Ising model on the pyrochlore lattice, with J₁, J₂, J₃, J₃′ and J₆

The infinite pyrochlore lattice has sites (0,0,0), (1,1,0), (1,0,1), (0,1,1), repeated with periods (2,2,0), (2,0,2) and (0,2,2), with metric R² = x² + y² + z². Each site has a spin σ = ±1, and H = Σ J σᵢσⱼ, counting each pair once, with couplings labelled by symmetry class.

class | R² | example | pairs per site
1 | 2 | (0,0,0) to (1,1,0) | 3
2 | 6 | (0,0,0) to (2,−1,1) | 6
3 | 8 | (0,0,0) to (−2,2,0), no site at its midpoint | 3
3′ | 8 | (0,0,0) to (2,2,0), a site at its midpoint | 3
6 | 16 | (0,0,0) to (4,0,0) | 3

Bound the ground-state energy per site, E₀, for (J₁, J₂, J₃, J₃′, J₆) = (−12, 4, 2, −3, 1), (3, 1, 1, −1, 1), (−3, 1, 1, 1, −1), (12, −3, 3, 2, 1), (−6, 1, −1, 1, 1), (3, −1, −1, 1, 1), (3, 1, −1, −1, −1) and (5, 1, 1, 1, −1).

With spatial averages C = ⟨σᵢσⱼ⟩, the energy per site is E = 3J₁C₁ + 6J₂C₂ + 3J₃C₃ + 3J₃′C₃′ + 3J₆C₆. An inequality that holds in every state of a small cluster can be averaged over all the cluster's symmetry images. That makes it a linear constraint on these moments in any configuration, periodic or not. Below, a, b, c, … are the values on a cluster's sites, in order, and brackets give the classes of their pairs. Each step adds a constraint that the last optimum violates, and minimizes E again. The steps were picked from a wider search, with the final certificate known.

For (−12, 4, 2, −3, 1), E = −36C₁ + 24C₂ + 6C₃ − 9C₃′ + 3C₆. Term by term, E ≥ −78 at the moments (C₁, C₂, C₃, C₃′, C₆) = (1, −1, −1, 1, −1).
On the triangle a (−1,−1,0), b (0,0,0), c (1,0,1) [ab, bc in class 1; ac in 2], ⟨(a−b+c)²⟩ = 3 − 4C₁ + 2C₂ ≥ 1, as the sum is odd, so L₁ = 1 − 2C₁ + C₂ ≥ 0. It was −2 at the last optimum; now linear programming gives E ≥ −42 at (0, −1, −1, 1, −1).
On the equilateral triangle a (0,0,0), b (2,2,0), c (2,0,2) [bc in 3; ab, ac in 3′], (b+c−a)² ≥ 1 gives L₂ = 1 + C₃ − 2C₃′ ≥ 0. It was −2; now E ≥ −33 at (0, −1, −1, 0, −1).
On (0,0,0), (4,0,0), (2,−1,1) [ac, bc in 2; ab in 6], (a+b+c)² ≥ 1 gives L₃ = 1 + 2C₂ + C₆ ≥ 0. It was −2; now E ≥ −27 at (1/2, 0, −1, 0, −1).
On (0,0,0), (−2,2,0), (−2,0,2) [all pairs in class 3], (a+b+c)² ≥ 1 gives L₄ = 1 + 3C₃ ≥ 0. It was −2; now E ≥ −26 at (1/2, 0, −1/3, 1/3, −1).
The certificate is E + 26 = 18L₁ + (9/2)L₂ + 3L₃ + (1/2)L₄, in which no term is negative. From above, a search of periodic cells suggests σ = −1 only at (0,0,0), (1,1,0), (3,3,0), (1,0,1), (0,1,1), (0,2,2), (1,2,3), (0,3,3), with periods (2,0,2), (2,4,−2), (−2,4,2) (16-site cell). Per cell 12 of 48, 48 of 96, 32 of 48, 16 of 48 and 48 of 48 pairs are antiparallel, which matches the optimum, so E₀ = −26.
Relative to the ordering energy (a uniformly random configuration’s energy minus this one’s), 26, the gap went 200%, 62%, 27%, 3.8%, 0, and dropping one constraint reopens it to 138% (L₁), 23% (L₂), 23% (L₃) or 3.8% (L₄). For general couplings the multipliers are −3J₁/2 on L₁, −3J₃′/2 on L₂, (3J₁ + 12J₂)/4 on L₃, (2J₃ + J₃′)/2 on L₄ and (12J₆ − 3J₁ − 12J₂)/4 on (1 + C₆). Varying J₂ alone, the proof holds for 3 ≤ J₂ ≤ 4.

For (3, 1, 1, −1, 1), E = 9C₁ + 6C₂ + 3C₃ − 3C₃′ + 3C₆. With L₁ to L₄, E ≥ −14 at (−1, −1, −1/3, 1/3, 1).
On (0,0,0), (1,1,0), (1,0,1) [all pairs in class 1], (a+b+c)² ≥ 1 gives L₅ = 1 + 3C₁ ≥ 0. It was −2; now E ≥ −8 at (−1/3, −1, −1/3, 1/3, 1).
The certificate is E + 8 = (3/2)L₂ + 3L₃ + (1/2)L₄ + 3L₅. Take σ = −1 only at (0,0,0), (1,5,0), (1,0,1), (3,2,1), (2,3,1), (0,5,1), (0,2,2), (1,3,2), with periods (2,0,2), (2,4,−2), (−2,4,2) (16-site cell). Per cell 32 of 48, 48 of 96, 32 of 48, 16 of 48 and 48 of 48 pairs are antiparallel, and the moments are (−1/3, 0, −1/3, 1/3, −1), so E₀ = −8.
Relative to the ordering energy, 8, the gap went 75%, 0, and dropping one constraint reopens it to 25% (L₂), 75% (L₃), 13% (L₄) or 75% (L₅). The simpler choice of σ = −1 only where z ≡ 1 mod 2 (4-site cell) has moments (−1/3, −1/3, 1, 1, 1), so the certificate's nonzero terms are L₃ = 4/3 and L₄ = 4, and it lies 3·(4/3) + (1/2)·4 = 6 above the lower bound.

For (−3, 1, 1, 1, −1), E = −9C₁ + 6C₂ + 3C₃ + 3C₃′ − 3C₆. With L₁ to L₅, E ≥ −13 at (0, −1, −1/3, −1, 1).
On (0,0,0), (4,0,0), (2,2,0) [bc in 3; ac in 3′; ab in 6], (a−b+c)² ≥ 1 gives L₆ = 1 − C₃ + C₃′ − C₆ ≥ 0. It was −2/3; now E ≥ −11 at (0, −1, −1/3, −1/3, 1).
On (2,2,0), (1,0,1), (3,1,2) [all pairs in class 2], (a+b+c)² ≥ 1 gives L₇ = 1 + 3C₂ ≥ 0. It was −2; now E ≥ −10 at (1/3, −1/3, −1/3, −1, 1/3).
The certificate is E + 10 = (9/2)L₁ + 2L₄ + 3L₆ + (1/2)L₇. Take σ = −1 only where y ≡ 0, 3 mod 4 (8-site cell). Per cell 8 of 24, 32 of 48, 16 of 24, 16 of 24 and 0 of 24 pairs are antiparallel, and the moments are (1/3, −1/3, −1/3, −1/3, 1), so E₀ = −10.
Relative to the ordering energy, 10, the gap went 30%, 10%, 0, and dropping one constraint reopens it to 60% (L₁), 40% (L₄), 20% (L₆) or 10% (L₇). The simpler choice of σ = +1 everywhere has moments (1, 1, 1, 1, 1), so the certificate's nonzero terms are L₄ = 4 and L₇ = 4, and it lies 2·4 + (1/2)·4 = 10 above the lower bound.

For (12, −3, 3, 2, 1), E = 36C₁ − 18C₂ + 9C₃ + 6C₃′ + 3C₆. With L₁ to L₇, E ≥ −42 at (−1/3, 1, −1/3, −1, −1).
On (2,2,0), (0,1,1), (2,0,2) [ab, bc in 2; ac in 3], (a−b+c)² ≥ 1 gives L₈ = 1 − 2C₂ + C₃ ≥ 0. It was −4/3; now E ≥ −30 at (−1/3, 1, 1, −1, −1).
On (0,0,0), (1,1,0), (2,−1,1) [ab in 1; ac, bc in 2], (a+b−c)² ≥ 1 gives L₉ = 1 + C₁ − 2C₂ ≥ 0. It was −4/3, but (−1/3, 1/3, −1/3, −1, −1) still reaches −30.
On the sites of L₂, (a+b+c)² ≥ 1 gives L₁₀ = 1 + C₃ + 2C₃′ ≥ 0. It was −4/3; now E ≥ −26 at (−1/3, 1/3, −1/3, −1/3, −1).
On the sites of L₃, (a+b−c)² ≥ 1 gives L₁₁ = 1 − 2C₂ + C₆ ≥ 0. It was −2/3; now E ≥ −24 at (−1/3, 1/3, −1/3, −1/3, −1/3).
On a (2,−2,0), b (0,0,0), c (4,0,0), d (2,2,0), e (2,0,2) [ab, cd, ce, de in 3; ac, ae, bd, be in 3′; ad, bc in 6], ⟨(a+b+c+d+e)²⟩ = 5 + 8C₃ + 8C₃′ + 4C₆ ≥ 1, so L₁₂ = 1 + 2C₃ + 2C₃′ + C₆ ≥ 0. It was −2/3; now E ≥ −22 at (−1/3, 1/3, −1/3, −1/3, 1/3).
The certificate is E + 22 = 10L₅ + 3L₈ + 6L₉ + 3L₁₂. Take σ = −1 only at (0,0,0), (1,1,0), (2,0,2), (3,1,2), (1,2,3), (0,3,3), (1,0,5), (0,1,5), with periods (4,0,0), (0,4,0), (2,2,4) (16-site cell). Per cell 32 of 48, 32 of 96, 32 of 48, 32 of 48 and 16 of 48 pairs are antiparallel, which matches the optimum, so E₀ = −22.
Relative to the ordering energy, 22, the gap went 91%, 36%, 36%, 18%, 9.1%, 0, and dropping one constraint reopens it to 82% (L₅), 9.1% (L₉) or 9.1% (L₁₂). Dropping just L₈ costs nothing. For general couplings the multipliers are (2J₁ + 2J₂ + 2J₃ − J₃′ − 2J₆)/2 on L₅, (6J₃ − 3J₃′ − 6J₆)/2 on L₈, (3J₃′ + 6J₆ − 6J₂ − 6J₃)/2 on L₉, (3J₃′ − 6J₆)/2 on L₁₀ and 3J₆ on L₁₂. Varying J₃ alone, the proof holds for 2 ≤ J₃ ≤ 5.

For (−6, 1, −1, 1, 1), E = −18C₁ + 6C₂ − 3C₃ + 3C₃′ + 3C₆. With L₁ to L₁₂, E ≥ −18 at (1/2, 0, 1, −1, −1).
On (0,0,0), (1,1,0), (2,2,0) [ab, bc in 1; ac in 3′], (a−b+c)² ≥ 1 gives L₁₃ = 1 − 2C₁ + C₃′ ≥ 0. It was −1; now E ≥ −15 at (1/2, 0, 1, 0, −1).
On (2,−2,0), (0,0,0), (1,0,1) [bc in 1; ac in 2; ab in 3], (a−b+c)² ≥ 1 gives L₁₄ = 1 − C₁ + C₂ − C₃ ≥ 0. It was −1/2; now E ≥ −27/2 at (1/2, 0, 1/2, 0, −1).
On the sites of L₆, (a+b−c)² ≥ 1 gives L₁₅ = 1 − C₃ − C₃′ + C₆ ≥ 0. It was −1/2; now E ≥ −87/7 at (3/7, −1/7, 3/7, −1/7, −5/7).
On a (1,1,0), b (2,2,0), c (1,0,1), d (3,2,1), e (2,0,2) [ab, ac, bd, ce in 1; ad, ae, bc, de in 2; be, cd in 3], ⟨(a−b−c+d+e)²⟩ = 5 − 8C₁ + 8C₂ − 4C₃ ≥ 1, so L₁₆ = 1 − 2C₁ + 2C₂ − C₃ ≥ 0. It was −4/7; now E ≥ −12 at (1/2, 0, 0, 0, −1).
The certificate is E + 12 = 3L₁ + (3/2)L₁₁ + 3L₁₃ + 3L₁₆ + (3/2)(1 + C₆). Take σ = −1 only where x + y − z ≡ 0, 6 mod 8 (8-site cell). Per cell 6 of 24, 24 of 48, 12 of 24, 12 of 24 and 24 of 24 pairs are antiparallel, which matches the optimum, so E₀ = −12.
Relative to the ordering energy, 12, the gap went 50%, 25%, 13%, 3.6%, 0, and dropping one constraint reopens it to 8.3% (L₁), 18% (L₁₃) or 3.6% (L₁₆). Dropping just L₁₁ costs nothing. As C₁ = 1/2 − (1/2)L₁ − (1/4)L₁₁ + (1/4)(1 + C₆), any configuration within ε of E₀ has 1/2 − (1/6)ε ≤ C₁ ≤ 1/2 + (1/6)ε.

For (3, −1, −1, 1, 1), E = 9C₁ − 6C₂ − 3C₃ + 3C₃′ + 3C₆. With L₁ to L₁₆, E ≥ −12 at (−1/3, 0, 1, −1, −1).
On the sites of L₁₃, (a+b+c)² ≥ 1 gives L₁₇ = 1 + 2C₁ + C₃′ ≥ 0. It was −2/3; now E ≥ −10 at (−1/3, 1/3, 1, −1/3, −1/3).
On the sites of L₁₄, (b+c−a)² ≥ 1 gives L₁₈ = 1 + C₁ − C₂ − C₃ ≥ 0. It was −2/3; now E ≥ −9 at (0, 0, 1, −1, −1).
The certificate is E + 9 = (3/2)L₁₁ + 3L₁₇ + 3L₁₈ + (3/2)(1 + C₆). Take σ = −1 only at (0,0,0), (−2,2,0), (3,3,0), (1,0,1), (0,1,1), (3,2,1), (2,3,1), (0,−2,2), (1,−1,2), (−2,0,2), (−1,1,2), (0,−1,3), (−1,0,3), (2,1,3), (1,2,3), (1,1,4), with periods (4,4,0), (4,0,4), (0,4,4) (32-site cell). Per cell 48 of 96, 96 of 192, 0 of 96, 96 of 96 and 96 of 96 pairs are antiparallel, which matches the optimum, so E₀ = −9.
Relative to the ordering energy, 9, the gap went 33%, 11%, 0, and dropping one constraint reopens it to 11% (L₁₁), 11% (L₁₇) or 11% (L₁₈). For general couplings the multipliers are (3J₁ − 6J₂ + 6J₃ − 6J₃′)/2 on L₁₁, 3J₁ + 3J₃ − 6J₃′ on L₁₅, 3J₁ + 3J₃ − 3J₃′ on L₁₇, 6J₃′ − 3J₁ − 6J₃ on L₁₈ and (6J₂ + 18J₃′ + 6J₆ − 9J₁ − 12J₃)/2 on (1 + C₆). Varying J₆ alone, the proof holds for J₆ ≥ 1/2.

For (3, 1, −1, −1, −1), E = 9C₁ + 6C₂ − 3C₃ − 3C₃′ − 3C₆. With L₁ to L₁₈, E ≥ −14 at (−1/3, −1/3, 1, 1, 1).
The certificate is E + 14 = 3L₅ + 2L₇ + 3(1 − C₃) + 3(1 − C₃′) + 3(1 − C₆). Take σ = −1 only where z ≡ 1 mod 2 (4-site cell). Per cell 8 of 12, 16 of 24, 0 of 12, 0 of 12 and 0 of 12 pairs are antiparallel, which matches the optimum, so E₀ = −14.
Relative to the ordering energy, 14, dropping one constraint reopens the gap to 17% (L₅). Dropping just L₇ costs nothing. For general couplings the multipliers are J₁ on L₅, 2J₂ on L₇, −3J₃ on (1 − C₃), −3J₃′ on (1 − C₃′) and −3J₆ on (1 − C₆). Varying J₆ alone, the proof holds for J₆ ≤ 0.

For (5, 1, 1, 1, −1), E = 15C₁ + 6C₂ + 3C₃ + 3C₃′ − 3C₆. With L₁ to L₁₈, E ≥ −12 at (−1/3, −1/3, −1/3, −1/3, 1).
On a (0,0,0), b (1,1,0), c (2,2,0), d (1,0,1), e (0,1,1), f (2,0,2), g (0,2,2) [ab, ad, ae, bc, bd, be, de, df, eg in 1; bf, bg, cd, ce, dg, ef in 2; cf, cg, fg in 3; ac, af, ag in 3′], ⟨(a+b+c+d+e+f+g)²⟩ = 7 + 18C₁ + 12C₂ + 6C₃ + 6C₃′ ≥ 1, so L₁₉ = 1 + 3C₁ + 2C₂ + C₃ + C₃′ ≥ 0. It was −4/3; now E ≥ −8 at (−1/3, −1/3, 1/9, 5/9, 1).
The certificate is E + 8 = 2L₅ + 3L₁₉ + 3(1 − C₆). Take σ = −1 only where 2x + y ≡ 0, 1 mod 4 (8-site cell). Per cell 16 of 24, 16 of 48, 16 of 24, 16 of 24 and 0 of 24 pairs are antiparallel, and the moments are (−1/3, 1/3, −1/3, −1/3, 1), so E₀ = −8.
Relative to the ordering energy, 8, the gap went 50%, 0, and dropping one constraint reopens it to 26% (L₅) or 50% (L₁₉). The simpler choice of σ = −1 only where z ≡ 1 mod 2 (4-site cell) has moments (−1/3, −1/3, 1, 1, 1), so the certificate's nonzero term is L₁₉ = 4/3, and it lies 3·(4/3) = 4 above the lower bound.

The searches whose results were kept took 0.05 s, with candidate clusters and inequalities already listed.